Local energies for the spin-1/2 XXZ model on an open chain of six sites

The bonds ⟨ij⟩ are 1–2, 2–3, 3–4, 4–5, 5–6. H = Σ J [SᵢˣSⱼˣ + SᵢʸSⱼʸ + Δ SᵢᶻSⱼᶻ], in the sector whose total Sᶻ is N below its maximum. Enclose the lowest eigenvalue E₀ for
  (a) N = 3; J = 4; Δ = 0
  (b) N = 3; J = 4; Δ = 3
  (c) N = 3; J = 4; Δ = 1/2

Bounds are rounded outwards (lower ones down, upper ones up). Percentages come from the rounded numbers as printed.

(a) Turn sites 1, 3 and 5 by π about z, which reverses the sign of the transverse terms (Marshall). No off-diagonal element is positive, so by Perron–Frobenius some ground state is nonnegative and has every symmetry. Up to the site permutation (1 6)(2 5)(3 4), and flipping all spins, the amplitudes (with their weights) are ψ₁ on ↓↓↓↑↑↑ (2), ψ₂ on ↓↓↑↓↑↑ (2), ψ₃ on ↓↓↑↑↓↑ (4), ψ₄ on ↓↓↑↑↑↓ (4), ψ₅ on ↓↑↓↑↓↑ (2), ψ₆ on ↓↑↓↑↑↓ (4), ψ₇ on ↓↑↑↓↓↑ (2). The weight w counts the configurations that share an amplitude. H is symmetric for the squared norm Σ wψ², and ⟨H⟩ = Σ wψ(Hψ)/Σ wψ². On the amplitudes, H acts as
  (Hψ)₁ = −2ψ₂
  (Hψ)₂ = −2ψ₁ − 4ψ₃
  (Hψ)₃ = −2ψ₂ − 2ψ₄ − 2ψ₅
  (Hψ)₄ = −2ψ₃ − 2ψ₆
  (Hψ)₅ = −4ψ₃ − 4ψ₆ − 2ψ₇
  (Hψ)₆ = −2ψ₄ − 2ψ₅ − 2ψ₆ − 2ψ₇
  (Hψ)₇ = −2ψ₅ − 4ψ₆
The row sums are −2, −6, −6, −4, −10, −8, −6, so E₀ ≥ −10 (Gershgorin).

For any positive ψ, the lowest level is a weighted average of the entry-by-entry ratios Hψ/ψ, as the overlap of ψ with that nonnegative ground state shows. So the least ratio is a lower bound (Barta), while ⟨H⟩ is an upper bound. ψ = (1, 2, 3, 2, 5, 4, 4) gives Hψ = (−4, −14, −18, −14, −36, −30, −26), with ratios −4, −7, −6, −7, −7.2, −7.5, −6.5. The least gives E₀ ≥ −15/2 = −7.5, and ⟨H⟩ = (−8 − 56 − 216 − 112 − 360 − 480 − 208)/(2 + 8 + 36 + 16 + 50 + 64 + 32) = −90/13 ≤ −6.9230.

ψ = (2, 6, 9, 7, 18, 16, 14) gives Hψ = (−12, −40, −62, −50, −128, −110, −100), with ratios of about −6, −6.67, −6.89, −7.14, −7.11, −6.875, −7.14. The least gives E₀ ≥ −50/7 ≥ −7.1429, and ⟨H⟩ = (−48 − 480 − 2232 − 1400 − 4608 − 7040 − 2800)/(8 + 72 + 324 + 196 + 648 + 1024 + 392) = −2326/333 ≤ −6.9849.

ψ = (6, 19, 30, 24, 62, 54, 49) gives Hψ = (−38, −132, −210, −168, −434, −378, −340), with ratios of about −6.33, −6.95, −7, −7, −7, −7, −6.94. The least gives E₀ ≥ −7, and ⟨H⟩ = (−456 − 5016 − 25200 − 16128 − 53816 − 81648 − 33320)/(72 + 722 + 3600 + 2304 + 7688 + 11664 + 4802) ≤ −6.9876.

Hence −7 ≤ E₀ ≤ −6.9876, a gap of 0.18% of the trial energy's depth below the best unsymmetrized configuration (at 0). Numerically (uncertified) E₀ ≈ −6.9879, so the lower bound has 98% of the slack.

(b) Now
  (Hψ)₁ = 9ψ₁ − 2ψ₂
  (Hψ)₂ = −2ψ₁ − 3ψ₂ − 4ψ₃
  (Hψ)₃ = −2ψ₂ − 3ψ₃ − 2ψ₄ − 2ψ₅
  (Hψ)₄ = −2ψ₃ + 3ψ₄ − 2ψ₆
  (Hψ)₅ = −4ψ₃ − 15ψ₅ − 4ψ₆ − 2ψ₇
  (Hψ)₆ = −2ψ₄ − 2ψ₅ − 11ψ₆ − 2ψ₇
  (Hψ)₇ = −2ψ₅ − 4ψ₆ − 3ψ₇
The row sums are 7, −9, −9, −1, −25, −17, −9, so E₀ ≥ −25.

ψ = (1, 1, 1, 1, 4, 2, 1) gives Hψ = (7, −9, −15, −3, −74, −34, −19), with ratios 7, −9, −15, −3, −18.5, −17, −19. The least gives E₀ ≥ −19, and ⟨H⟩ = (14 − 18 − 60 − 12 − 592 − 272 − 38)/(2 + 2 + 4 + 4 + 32 + 16 + 2) = −489/31 ≤ −15.7741.

ψ = (1, 1, 2, 1, 12, 5, 3) gives Hψ = (7, −13, −34, −11, −214, −87, −53), with ratios of about 7, −13, −17, −11, −17.83, −17.4, −17.67. The least gives E₀ ≥ −107/6 ≥ −17.8334, and ⟨H⟩ = (14 − 26 − 272 − 44 − 5136 − 1740 − 318)/(2 + 2 + 16 + 4 + 288 + 100 + 18) = −3761/215 ≤ −17.4930.

ψ = (1, 4, 13, 5, 86, 34, 21) gives Hψ = (1, −66, −229, −79, −1520, −598, −371), with ratios of about 1, −16.5, −17.62, −15.8, −17.67, −17.59, −17.67. The least gives E₀ ≥ −760/43 ≥ −17.6745, and ⟨H⟩ = (2 − 528 − 11908 − 1580 − 261440 − 81328 − 15582)/(2 + 32 + 676 + 100 + 14792 + 4624 + 882) ≤ −17.6408.

Hence −17.6745 ≤ E₀ ≤ −17.6408, a gap of 1.3% of the trial energy's depth below the best unsymmetrized configuration (at −15). Numerically E₀ ≈ −17.6434, so the lower bound has 92% of the slack.

(c) Now
  (Hψ)₁ = (3/2)ψ₁ − 2ψ₂
  (Hψ)₂ = −2ψ₁ − (1/2)ψ₂ − 4ψ₃
  (Hψ)₃ = −2ψ₂ − (1/2)ψ₃ − 2ψ₄ − 2ψ₅
  (Hψ)₄ = −2ψ₃ + (1/2)ψ₄ − 2ψ₆
  (Hψ)₅ = −4ψ₃ − (5/2)ψ₅ − 4ψ₆ − 2ψ₇
  (Hψ)₆ = −2ψ₄ − 2ψ₅ − (7/2)ψ₆ − 2ψ₇
  (Hψ)₇ = −2ψ₅ − 4ψ₆ − (1/2)ψ₇
The row sums are −1/2, −13/2, −13/2, −7/2, −25/2, −19/2, −13/2, so E₀ ≥ −25/2.

ψ = (1, 2, 3, 2, 6, 5, 4) gives Hψ = (−5/2, −15, −43/2, −15, −55, −83/2, −34), with ratios of about −2.5, −7.5, −7.17, −7.5, −9.17, −8.3, −8.5. The least gives E₀ ≥ −55/6 ≥ −9.1667, and ⟨H⟩ = (−5 − 60 − 258 − 120 − 660 − 830 − 272)/(2 + 8 + 36 + 16 + 72 + 100 + 32) = −315/38 ≤ −8.2894.

ψ = (1, 2, 3, 2, 8, 6, 5) gives Hψ = (−5/2, −15, −51/2, −17, −66, −51, −85/2), with ratios −2.5, −7.5, −8.5, −8.5, −8.25, −8.5, −8.5. The least gives E₀ ≥ −17/2 = −8.5, and ⟨H⟩ = (−5 − 60 − 306 − 136 − 1056 − 1224 − 425)/(2 + 8 + 36 + 16 + 128 + 144 + 50) = −803/96 ≤ −8.3645.

ψ = (3, 11, 20, 14, 54, 42, 35) gives Hψ = (−35/2, −183/2, −168, −117, −453, −353, −587/2), with ratios of about −5.83, −8.32, −8.4, −8.36, −8.39, −8.40, −8.39. The least gives E₀ ≥ −353/42 ≥ −8.4048, and ⟨H⟩ = (−105 − 2013 − 13440 − 6552 − 48924 − 59304 − 20545)/(18 + 242 + 1600 + 784 + 5832 + 7056 + 2450) ≤ −8.3907.

Hence −8.4048 ≤ E₀ ≤ −8.3907, a gap of 0.24% of the trial energy's depth below the best unsymmetrized configuration (at −5/2). Numerically E₀ ≈ −8.3916, so the lower bound has 94% of the slack.